A particle in a polyiamond of twelve triangles

·· ·· ▲A ·· ▲B ··
·· ▲C ▼D ▲E ▼F ▲G
▲H ▼I ▲J ▼K ·· ▼L

These equilateral triangles of side 1 are joined along their common edges. Bound the lowest eigenvalue λ₁ of the continuum −∇² with hard walls. How fast do the bounds converge?

Bounds are rounded outwards (lower ones down, upper ones up), and the tabulated levels μ are rounded down. Gaps and errors come from the printed numbers.

The area is 3√3, so Faber–Krahn gives λ₁ ≥ 3.496. Along the three lattice directions, chord lengths ℓ are at most (3, 3, 2) in C, D, E and F; (3, 2, 2) in I, J and K; (3, 2, 1) in A, B, G and H. Each chord costs at least π²/ℓ², |∇ψ|² is 2/3 of the three squared derivatives' sum, and no triangle, listed or not, has a smaller Σ1/ℓ² than the first, so λ₁ ≥ (2π²/3)(1/9 + 1/9 + 1/4) ≥ 3.107.

Crouzeix–Raviart functions are linear on each triangle and match only at edge midpoints. Their lowest level μ obeys μu = 16u − 4s, where s sums u over the other edges of an edge's two triangles. By Collatz–Wielandt, the largest s/u for any positive u on the 12 inner edges bounds μ from below:

edge | u | s | s/u ≤
AD | 48 | 58 + 85 = 143 | 2.980
BF | 43 | 81 + 47 = 128 | 2.977
CD | 58 | 48 + 39 + 85 = 172 | 2.966
CI | 39 | 58 + 25 + 33 = 116 | 2.975
DE | 85 | 48 + 58 + 81 + 67 = 254 | 2.989
EF | 81 | 43 + 85 + 67 + 47 = 242 | 2.988
EK | 67 | 85 + 81 + 34 = 200 | 2.986
FG | 47 | 43 + 81 + 16 = 140 | 2.979
GL | 16 | 47 | 2.938
HI | 25 | 39 + 33 = 72 | 2.880
IJ | 33 | 39 + 25 + 34 = 98 | 2.970
JK | 34 | 67 + 33 = 100 | 2.942

So μ ≥ 16 − 4×254/85 = 344/85, from DE. Liu's bound 1/λ₁ ≤ 1/μ + (0.1893h)² allows for what such functions miss on triangles of side h. With h = 1 it gives λ₁ ≥ 3.534. From above, take a continuous piecewise linear ψ with these values on the lattice with h = 1/2, where dots lie on the wall:

             ·       ·
           ·   ·   ·   ·
         ·   7   ·   3   ·
       ·  13  15   8   3   ·
     ·  12  19  13   ·   1   ·
   ·   6  12  11   ·   ·   ·
 ·   ·   ·   ·   ·       ·

With Σψ² = 1501 and Σψψ′ = 3033 over neighbouring pairs, λ₁ ≤ 32(4503 − 3033)/(4503 + 3033) ≤ 6.243. On finer meshes, the same two methods give:

h | edges | μ | lower | upper | gap/upper | time
1/2 | 60 | 4.933 | 4.724 | 6.237 | 24% | 8 ms
1/4 | 264 | 5.2372183 | 5.1765 | 5.6840 | 8.9% | 10 ms
1/8 | 1104 | 5.3497 | 5.3337 | 5.5155 | 3.3% | 30 ms
1/16 | 4512 | 5.39331 | 5.38924 | 5.45843 | 1.3% | 0.2 s (also bounding λ₂ to λ₅)

Given λ₂ ≥ 10 from the last mesh, Lehmann–Goerisch with 1057 quartic functions narrows this to 5.42343 ≤ λ₁ ≤ 5.42375.

Against λ₁ ≈ 5.42359, halving h divides the lower bound's error by 2.83, 2.75 and 2.62 in turn, and the upper bound's by 3.12, 2.83 and 2.64. The widest corners are 300°, where ψ grows as r^(3/5), so the factor should tend to 2^(6/5) = 2.30 rather than 4.